BC₆⁴⁰⁺ as a centred octahedron: a lower bound from the local energy of a combination of Slater functions

An electron moves around these fixed nuclei, with positions (x, y, z) in bohr:
  1: charge 5 at (0, 0, 0)
  2: charge 6 at (0.2, 0, 0)
  3: charge 6 at (0, 0.2, 0)
  4: charge 6 at (−0.2, 0, 0)
  5: charge 6 at (0, −0.2, 0)
  6: charge 6 at (0, 0, 0.2)
  7: charge 6 at (0, 0, −0.2)
E is the ground-state energy. In atomic units, without the constant repulsion between the nuclei, H = −∇²/2 + V, where V is the sum over the nuclei of −(charge)/(distance from the nucleus). Write Δ for ∇².
A variational calculation with many Gaussians gives E ≈ −176.5 (computed). The task is to prove a lower bound without a basis set.

Terms that are alike share a coefficient, and are written as sums:
  Σ is over all the nuclei
  Σ_B is over nuclei 2, 3, 4, 5, 6 and 7
  Σ_K is over the pairs (1, 2), (1, 3), (1, 4), (1, 5), (1, 6) and (1, 7), 0.20 apart
  Σ_L is over the pairs (2, 3), (2, 5), (2, 6), (2, 7), (3, 4), (3, 6), (3, 7), (4, 5), (4, 6), (4, 7), (5, 6) and (5, 7), 0.28 apart
  Σ_T is over the triples (1, 2, 3), (1, 2, 5), (1, 2, 6), (1, 2, 7), (1, 3, 4), (1, 3, 6), (1, 3, 7), (1, 4, 5), (1, 4, 6), (1, 4, 7), (1, 5, 6) and (1, 5, 7)
  Σ_U is over the triples (2, 3, 6), (2, 3, 7), (2, 5, 6), (2, 5, 7), (3, 4, 6), (3, 4, 7), (4, 5, 6) and (4, 5, 7)
Inside a sum, a, b and d are the electron's distances from the first, second and third nucleus. So |∇a| = 1 and Δa = 2/a, and c = ∇a·∇b is the cosine of the angle between the directions to the two nuclei. Also r² = x² + y² + z².

For a positive function P, which may have cusps but no kink across a surface, the local energy of φ = P is
  W = Hφ/φ = V − ΔP/(2P).
For any state ψ, integration by parts gives ⟨ψ|H − W|ψ⟩ = ∫|∇ψ − ψ∇φ/φ|²/2 ≥ 0, so E ≥ inf W (Barta's inequality). If P is a linear combination of fixed functions, W ≥ a given bound is one linear constraint on the coefficients for each point, so the best bound comes from linear programs, and needs no integrals. Only a few constraints are active. Adding a multiple of f to P changes W at the rate ((V − W)f − Δf/2)/P. The sum of these rates, weighted by the active constraints' Lagrange multipliers, is the rate at which the best bound starts to change, so it gives the coefficient's sign. The exception is an f that outgrows P far away, as a negative coefficient would then make P negative. Limits are for ε → 0⁺. Where W diverges, the constraint is that its leading coefficient is not negative, and the rates are those of that coefficient. The rates use the printed coefficients. Multipliers and optimized values are only computed. The multipliers add up to 1, apart from those where W diverges, and negligible ones are left out. “Proved” means that P > 0 and W ≥ the bound were verified for all configurations by interval arithmetic on boxes, with 1/r as a coordinate far away, and with each pole bounded through its coefficient. Proved bounds are rounded down, and the gaps and their percentages come from the bounds and E as printed.

Far away, W tends to −k²/2 if P falls off as exp(−kr), so the bound can only approach E if k ≤ √(−2E) ≈ 18.8. Start with equal orbitals on all the nuclei, P = Σ(exp(−17a)). At a nucleus, W has a pole with coefficient 17/P minus the charge. For one nucleus of each kind:
  nucleus 1: P ≈ 1.200, coefficient 9.167
  nucleus 2: P ≈ 1.067, coefficient 9.933
No pole is negative, and E ≥ −244 is proved, which leaves a gap of 68 to the computed E. W is lowest at (0.07, 0.07, 0.07), 0.12 from nucleus 1, which is constraint (1).

Each new term comes from a scan of simple ones, with exponents and constants sized from the variational calculation. Every candidate in turn is added, with all the coefficients roughly optimized, and is set aside if that fails or makes them very large. One of the rest is picked by how close its bound comes to the computed E, with a penalty for a long formula. The other candidates shown are sampled afterwards, favouring those that gain, but leaving out any that beat it or nearly tie. Pairs of the candidates shown are tried too, though some may be skipped. A pair is kept only if it looks clearly better than those tried that include the term picked and have no tiny coefficient. The search also tries dropping a term that it added earlier. These tries are reported only when they are adopted.

Round 1. About 70 candidates are tried for a term βf, including these:
  f = Σ_L(exp(−8.5a − 8.5b)/(a + b)), Δf = Σ_L((−17/(a(a + b)) − 17/(b(a + b)) + 144.5(1 + c)/(a + b) − 2/(a(a + b)²) − 2/(b(a + b)²) + 34(1 + c)/(a + b)² + 4(1 + c)/(a + b)³) exp(−8.5a − 8.5b)).
  f = Σ_B(exp(−17a)/(0.5 + a)), Δf = Σ_B((−34/(a(0.5 + a)) + 289/(0.5 + a) − 2/(a(0.5 + a)²) + 34/(0.5 + a)² + 2/(0.5 + a)³) exp(−17a)).
  f = Σ_L(exp(−3.4a − 13.6b) + exp(−13.6a − 3.4b)), Δf = Σ_L((−6.8/a − 27.2/b + 11.56(17 + 8c)) exp(−3.4a − 13.6b) + (−27.2/a − 6.8/b + 11.56(17 + 8c)) exp(−13.6a − 3.4b)).
  f = Σ_B(a³ exp(−17a)), Δf = Σ_B((12a − 136a² + 289a³) exp(−17a)). It outgrows P far away, so β ≥ 0.
  f = Σ_T(exp(−5.7a − 5.7b − 5.7d)).
  f = Σ_K((a − b)² exp(−8.5a − 8.5b)), Δf = Σ_K((4(a − b)/a − 17(a − b)²/a − 4(a − b)/b − 17(a − b)²/b + 4(1 − c) + 144.5(1 + c)(a − b)²) exp(−8.5a − 8.5b)).
  f = Σ_L(ab exp(−8.5a − 8.5b)), Δf = Σ_L((2a/b + 2b/a − 17a(2 + c) − 17b(2 + c) + 2c + 144.5ab(1 + c)) exp(−8.5a − 8.5b)). It outgrows P far away, so β ≥ 0.
With all the coefficients optimized again:
  f | rate at (1) | best β | bound
  Σ_L(exp(−8.5a − 8.5b)/(a + b)) | 140 | 0.34 | −228
  Σ_B(exp(−17a)/(0.5 + a)) | −31 | −0.41 | −225
  Σ_L(exp(−3.4a − 13.6b) + exp(−13.6a − 3.4b)) | 66 | 0.42 | −234
  Σ_B(a³ exp(−17a)) | 0.26 | 340 | −224
  Σ_T(exp(−5.7a − 5.7b − 5.7d)) | 110 | 6.6 | −191
  Σ_K((a − b)² exp(−8.5a − 8.5b)) | −0.96 | −12 | −233
  Σ_L(ab exp(−8.5a − 8.5b)) | 2.8 | 49 | −213
Keep Σ_T(exp(−5.7a − 5.7b − 5.7d)), so that P = Σ(exp(−17a)) + β Σ_T(exp(−5.7a − 5.7b − 5.7d)).
With β = 7, E ≥ −190.9 is proved, which leaves a gap of 14.
At the optimum, the active constraint is:
  (1) (0.1, 0.24, 0.1), 0.15 from nucleus 3: multiplier 1

Round 2. About 70 candidates are tried for a term γf, including these:
  f = Σ_K(exp(−3.4a − 13.6b)), Δf = Σ_K((−6.8/a − 27.2/b + 11.56(17 + 8c)) exp(−3.4a − 13.6b)).
  f = Σ_B(a² exp(−30a)), Δf = Σ_B((6 − 180a + 900a²) exp(−30a)).
  f = Σ_K(ab exp(−8.5a − 8.5b)), Δf = Σ_K((2a/b + 2b/a − 17a(2 + c) − 17b(2 + c) + 2c + 144.5ab(1 + c)) exp(−8.5a − 8.5b)). It outgrows P far away, so γ ≥ 0.
  f = Σ_K(exp(−8.5a − 17b)), Δf = Σ_K((−17/a − 34/b + 361.25 + 289c) exp(−8.5a − 17b)).
  f = Σ_K((a + b) exp(−8.5a − 8.5b)), Δf = Σ_K((2/a − 17(a + b)/a + 2/b − 17(a + b)/b − 34(1 + c) + 144.5(1 + c)(a + b)) exp(−8.5a − 8.5b)). It outgrows P far away, so γ ≥ 0.
With all the coefficients optimized again:
  f | rate at (1) | best γ | bound
  Σ_K(exp(−3.4a − 13.6b)) | 0.48 | 5.3 | −190.4
  Σ_B(a² exp(−30a)) | 0.019 | 76 | −190.4
  Σ_K(ab exp(−8.5a − 8.5b)) | 0.28 | 59 | −180.3
  Σ_K(exp(−8.5a − 17b)) | −1.5 | −2.5 | −187.2
  Σ_K((a + b) exp(−8.5a − 8.5b)) | 1.2 | 13 | −181.2
Keep Σ_K(ab exp(−8.5a − 8.5b)), so that P = Σ(exp(−17a)) + β Σ_T(exp(−5.7a − 5.7b − 5.7d)) + γ Σ_K(ab exp(−8.5a − 8.5b)).
With γ = 60 and β = 3.6, E ≥ −180.4 is proved, which leaves a gap of 3.9.
At the optimum, the active constraints are:
  (1) (0.165, 0.054, 0.054), 0.084 from nucleus 2: multiplier 0.95
  (2) (0.02, 0.02, 0.02), 0.035 from nucleus 1: multiplier 0.05

Round 3. So far k = 17. Try other values in P = Σ(exp(−ka)) + β Σ_T(exp(−ka/3 − kb/3 − kd/3)) + γ Σ_K(ab exp(−0.5ka − 0.5kb)), with k/3 rounded up to two digits, optimizing the coefficients for each:
  k = 13: −184.4
  k = 15: −179.7
  k = 16: −179.9
  k = 17: −180.3
  k = 18: −181.2
Keep k = 15, so that P = Σ(exp(−15a)) + β Σ_T(exp(−5a − 5b − 5d)) + γ Σ_K(ab exp(−7.5a − 7.5b)).
With γ = 7 and β = 4.6, E ≥ −179.8 is proved, which leaves a gap of 3.3.
At the optimum, the active constraints are:
  (1) (0.05, 0.17, 0.05), 0.077 from nucleus 3: multiplier 0.78
  (2) (0.08, 0.08, 0.08), 0.14 from nucleus 1: multiplier 0.22

Round 4. About 70 candidates are tried for a term δf, including these:
  f = Σ_K(b exp(−15a)), Δf = Σ_K((2/b − 30b/a + 225b − 30c) exp(−15a)).
  f = Σ_L(exp(−15b)/(0.5 + a) + exp(−15a)/(0.5 + b)), Δf = Σ_L((−30/(a(0.5 + b)) + 225/(0.5 + b) − 2/(b(0.5 + b)²) + 30c/(0.5 + b)² + 2/(0.5 + b)³) exp(−15a) + (−30/(b(0.5 + a)) + 225/(0.5 + a) − 2/(a(0.5 + a)²) + 30c/(0.5 + a)² + 2/(0.5 + a)³) exp(−15b)).
  f = Σ_U(exp(−5a − 5b − 5d)).
  f = Σ_L(b² exp(−15a) + a² exp(−15b)), Δf = Σ_L((6 − 30b²/a + 225b² − 60bc) exp(−15a) + (6 − 30a²/b + 225a² − 60ac) exp(−15b)).
  f = Σ_K(exp(−12a − 3b)), Δf = Σ_K((−24/a − 6/b + 153 + 72c) exp(−12a − 3b)).
With all the coefficients optimized again:
  f | rates at (1), (2) | weighted sum | best δ | bound
  Σ_K(b exp(−15a)) | −1.7, −0.90 | −1.5 | −0.59 | −178.9
  Σ_L(exp(−15b)/(0.5 + a) + exp(−15a)/(0.5 + b)) | 21, −20 | 12 | 0.46 | −178.6
  Σ_U(exp(−5a − 5b − 5d)) | 1.3, 1.0 | 1.2 | 1.4 | −178.8
  Σ_L(b² exp(−15a) + a² exp(−15b)) | −0.42, −1.7 | −0.70 | −0.54 | −179.4
  Σ_K(exp(−12a − 3b)) | −5.2, −2.5 | −4.6 | −0.36 | −178.4
Keep Σ_K(exp(−12a − 3b)), so that P = Σ(exp(−15a)) + β Σ_T(exp(−5a − 5b − 5d)) + γ Σ_K(ab exp(−7.5a − 7.5b)) + δ Σ_K(exp(−12a − 3b)).
With δ = −0.36, γ = 0.7 and β = 5.6, E ≥ −178.44 is proved, which leaves a gap of 1.9.
At the optimum, the active constraints are:
  (1) (0.08, 0.08, 0.08), 0.14 from nucleus 1: multiplier 0.6
  (2) (0.05, 0.05, 0.19), 0.071 from nucleus 6: multiplier 0.4
  (3) (ε, 0, 0), on nucleus 1: the coefficient of 1/ε in W, multiplier 1.4

Round 5. The term Σ_K(ab exp(−7.5a − 7.5b)) now adds little, as the others alone can reach −178.43.
Drop it, so that P = Σ(exp(−15a)) + β Σ_T(exp(−5a − 5b − 5d)) + δ Σ_K(exp(−12a − 3b)).
With δ = −0.368 and β = 5.7, E ≥ −178.48 is proved, which leaves a gap of 2.0.
At the optimum, the active constraints are:
  (1) (0.08, 0.08, 0.08), 0.14 from nucleus 1: multiplier 0.6
  (2) (0.05, 0.19, 0.05), 0.071 from nucleus 3: multiplier 0.4
  (3) (ε, 0, 0), on nucleus 1: the coefficient of 1/ε in W, multiplier 1.4

Round 6. About 70 candidates are tried for a term γf, including these:
  f = Σ_K((a − b)² exp(−7.5a − 7.5b)), Δf = Σ_K((4(a − b)/a − 15(a − b)²/a − 4(a − b)/b − 15(a − b)²/b + 4(1 − c) + 112.5(1 + c)(a − b)²) exp(−7.5a − 7.5b)).
  f = Σ_L(exp(−7.5a − 7.5b)/(a + b)), Δf = Σ_L((−15/(a(a + b)) − 15/(b(a + b)) + 112.5(1 + c)/(a + b) − 2/(a(a + b)²) − 2/(b(a + b)²) + 30(1 + c)/(a + b)² + 4(1 + c)/(a + b)³) exp(−7.5a − 7.5b)).
  f = Σ_K(exp(−7.5a − 7.5b)/(a + b)), Δf = Σ_K((−15/(a(a + b)) − 15/(b(a + b)) + 112.5(1 + c)/(a + b) − 2/(a(a + b)²) − 2/(b(a + b)²) + 30(1 + c)/(a + b)² + 4(1 + c)/(a + b)³) exp(−7.5a − 7.5b)).
  f = Σ_U(exp(−5a − 5b − 5d)).
  f = exp(−15√(0.02 + r²)), Δf = (225r²/(0.02 + r²) + 15r²/((0.02 + r²)√(0.02 + r²)) − 45/√(0.02 + r²)) exp(−15√(0.02 + r²)).
  f = Σ_L(ab exp(−15a − 15b)), Δf = Σ_L((2a/b + 2b/a − 30a(2 + c) − 30b(2 + c) + 2c + 450ab(1 + c)) exp(−15a − 15b)).
With all the coefficients optimized again:
  f | rates at (1), (2), (3) | weighted sum | best γ | bound
  Σ_K((a − b)² exp(−7.5a − 7.5b)) | −0.14, 0.030, 0.072 | 0.029 | 28 | −178.18
  Σ_L(exp(−7.5a − 7.5b)/(a + b)) | −1.1, 10, −0.80 | 2.2 | 0.057 | −178.36
  Σ_K(exp(−7.5a − 7.5b)/(a + b)) | −14, −8.6, 5.4 | −4.3 | −0.065 | −178.19
  Σ_U(exp(−5a − 5b − 5d)) | 0.82, 0.80, −0.21 | 0.52 | 0.47 | −178.24
  exp(−15√(0.02 + r²)) | 0.18, −0.35, −0.064 | −0.12 | −1.4 | −178.30
  Σ_L(ab exp(−15a − 15b)) | 0.0060, 0.0063, −0.00064 | 0.0052 | 98 | −178.02
Keep Σ_L(ab exp(−15a − 15b)), so that P = Σ(exp(−15a)) + β Σ_T(exp(−5a − 5b − 5d)) + δ Σ_K(exp(−12a − 3b)) + γ Σ_L(ab exp(−15a − 15b)).
With γ = 100, δ = −0.32 and β = 5.5, E ≥ −178.07 is proved, which leaves a gap of 1.6.
At the optimum, the active constraints are:
  (1) (0.07, 0.07, 0.07), 0.12 from nucleus 1: multiplier 0.56
  (2) (0.04, 0.19, 0.04), 0.057 from nucleus 3: multiplier 0.27
  (3) (0.03, 0.03, 0.03), 0.052 from nucleus 1: multiplier 0.17

Round 7. About 60 candidates are tried for a term ηf, including these:
  f = Σ_B(a² exp(−15a)), Δf = Σ_B((6 − 90a + 225a²) exp(−15a)). It outgrows P far away, so η ≥ 0.
  f = Σ_L(exp(−7.5a − 7.5b)), Δf = Σ_L((−15/a − 15/b + 112.5(1 + c)) exp(−7.5a − 7.5b)).
  f = Σ_K(exp(−30a − 30b)), Δf = Σ_K((−60/a − 60/b + 1800(1 + c)) exp(−30a − 30b)).
  f = Σ_T((a + b + d) exp(−5a − 5b − 5d)). It outgrows P far away, so η ≥ 0.
  f = Σ_K(exp(−15a − 15b)), Δf = Σ_K((−30/a − 30/b + 450 + 450c) exp(−15a − 15b)).
With all the coefficients optimized again:
  f | rates at (1), (2), (3) | weighted sum | best η | bound
  Σ_B(a² exp(−15a)) | 0.0016, −0.22, −0.099 | −0.075 | no gain (meaning under about 1% of what is left to gain)
  Σ_L(exp(−7.5a − 7.5b)) | −0.74, 3.3, −6.2 | −0.58 | −0.23 | −177.94
  Σ_K(exp(−30a − 30b)) | −0.075, −0.065, −0.039 | −0.066 | −1.7 | −177.92
  Σ_T((a + b + d) exp(−5a − 5b − 5d)) | 0.36, −1.5, −1.8 | −0.51 | no gain
  Σ_K(exp(−15a − 15b)) | −0.89, −0.12, 1.1 | −0.34 | −0.71 | −177.86
Keep Σ_K(exp(−15a − 15b)), so that P = Σ(exp(−15a)) + β Σ_T(exp(−5a − 5b − 5d)) + δ Σ_K(exp(−12a − 3b)) + γ Σ_L(ab exp(−15a − 15b)) + η Σ_K(exp(−15a − 15b)).
With η = −0.7, γ = 80, δ = −0.25 and β = 5.17, E ≥ −177.89 is proved, which leaves a gap of 1.4.
At the optimum, the active constraints are:
  (1) (0.07, 0.07, 0.07), 0.12 from nucleus 1: multiplier 0.66
  (2) (0.035, 0.034, 0.173), 0.056 from nucleus 6: multiplier 0.32
  (3) (0.03, 0.03, 0.03), 0.052 from nucleus 1: multiplier 0.02
  (4) (ε, 0, 0), on nucleus 1: the coefficient of 1/ε in W, multiplier 1.1

Round 8. About 55 candidates are tried for a term ζf, including these:
  f = Σ_K(b exp(−15a)). It outgrows P far away, so ζ ≥ 0.
  f = Σ_L(exp(−7.5a − 7.5b)/(a + b)).
  f = Σ_L(exp(−15a − 7.5b) + exp(−7.5a − 15b)), Δf = Σ_L((−30/a − 15/b + 281.25 + 225c) exp(−15a − 7.5b) + (−15/a − 30/b + 281.25 + 225c) exp(−7.5a − 15b)).
  f = Σ_K(exp(−15b)/(0.2 + a)), Δf = Σ_K((−30/(b(0.2 + a)) + 225/(0.2 + a) − 2/(a(0.2 + a)²) + 30c/(0.2 + a)² + 2/(0.2 + a)³) exp(−15b)).
  f = Σ_K(ab exp(−7.5a − 7.5b)), Δf = Σ_K((2a/b + 2b/a − 15a(2 + c) − 15b(2 + c) + 2c + 112.5ab(1 + c)) exp(−7.5a − 7.5b)). It outgrows P far away, so ζ ≥ 0.
With all the coefficients optimized again:
  f | rates at (1), (2), (3), (4) | weighted sum | best ζ | bound
  Σ_K(b exp(−15a)) | −0.915, −2.67, 5.64, 1.37 | 0.16 | no gain
  Σ_L(exp(−7.5a − 7.5b)/(a + b)) | −3.5, 24, −21, −0.86 | 4.0 | 0.085 | −177.68
  Σ_L(exp(−15a − 7.5b) + exp(−7.5a − 15b)) | −1.7, 8.5, −4.6, −0.15 | 1.3 | 0.44 | −177.48
  Σ_K(exp(−15b)/(0.2 + a)) | −11.6, 30.4, −12.4, −0.00344 | 1.8 | 5.6 | −177.55
  Σ_K(ab exp(−7.5a − 7.5b)) | 0.036, −0.15, −0.25, −0.031 | −0.063 | no gain
Keep Σ_L(exp(−15a − 7.5b) + exp(−7.5a − 15b)), so that P = Σ(exp(−15a)) + β Σ_T(exp(−5a − 5b − 5d)) + δ Σ_K(exp(−12a − 3b)) + γ Σ_L(ab exp(−15a − 15b)) + η Σ_K(exp(−15a − 15b)) + ζ Σ_L(exp(−15a − 7.5b) + exp(−7.5a − 15b)).
With ζ = 0.44, η = −1.8, γ = 60, δ = −0.094 and β = 6, E ≥ −177.52 is proved, which leaves a gap of 1.0.
At the optimum, the active constraints are:
  (1) (0.05, 0.05, 0.19), 0.071 from nucleus 6: multiplier 0.38
  (2) (0.05, 0.05, 0.05), 0.087 from nucleus 1: multiplier 0.34
  (3) (0, 0, 0.08), 0.080 from nucleus 1: multiplier 0.26
  (4) (0, 0, 0.15), 0.050 from nucleus 6: multiplier 0.02
  (5) (ε, 0, 0), on nucleus 1: the coefficient of 1/ε in W, multiplier 0.11

Round 9. About 50 candidates are tried for a term κf, including these:
  f = Σ_K((a² − b²) exp(−60a)), Δf = Σ_K((−360a + 120b²/a + 3600a² − 3600b² + 240bc) exp(−60a)).
  f = Σ_K((a² − b²) exp(−30a)), Δf = Σ_K((−180a + 60b²/a + 900a² − 900b² + 120bc) exp(−30a)).
  f = Σ_L(exp(−7.5a − 7.5b)/(a + b)).
One more from the sample is left out, because its weighted sum of rates is unreliable.
With all the coefficients optimized again:
  f | rates at (1), (2), (3), (4), (5) | weighted sum | best κ | bound
  Σ_K((a² − b²) exp(−60a)) | 0.000670, 0.243, 0.327, 0.00926, −1.27 | 0.028 | no gain
  Σ_K((a² − b²) exp(−30a)) | 0.064, 0.45, 0.46, 0.19, −0.58 | 0.24 | 0.12 | −177.47
  Σ_L(exp(−7.5a − 7.5b)/(a + b)) | 8.7, −9.1, −9.4, 27, −0.72 | −1.8 | −0.36 | −177.17
Keep Σ_L(exp(−7.5a − 7.5b)/(a + b)), so that P = Σ(exp(−15a)) + β Σ_T(exp(−5a − 5b − 5d)) + δ Σ_K(exp(−12a − 3b)) + γ Σ_L(ab exp(−15a − 15b)) + η Σ_K(exp(−15a − 15b)) + ζ Σ_L(exp(−15a − 7.5b) + exp(−7.5a − 15b)) + κ Σ_L(exp(−7.5a − 7.5b)/(a + b)).
With κ = −0.4, ζ = 2.2, η = −2.3, γ = 256, δ = −0.006 and β = 7.26, E ≥ −177.19 is proved, which leaves a gap of 0.69.

In all, P = Σ(exp(−15a)) + 7.26 Σ_T(exp(−5a − 5b − 5d)) − 0.006 Σ_K(exp(−12a − 3b)) + 256 Σ_L(ab exp(−15a − 15b)) − 2.3 Σ_K(exp(−15a − 15b)) + 2.2 Σ_L(exp(−15a − 7.5b) + exp(−7.5a − 15b)) − 0.4 Σ_L(exp(−7.5a − 7.5b)/(a + b))
gives E ≥ −177.19. The gap is 0.39% of the binding energy, −E.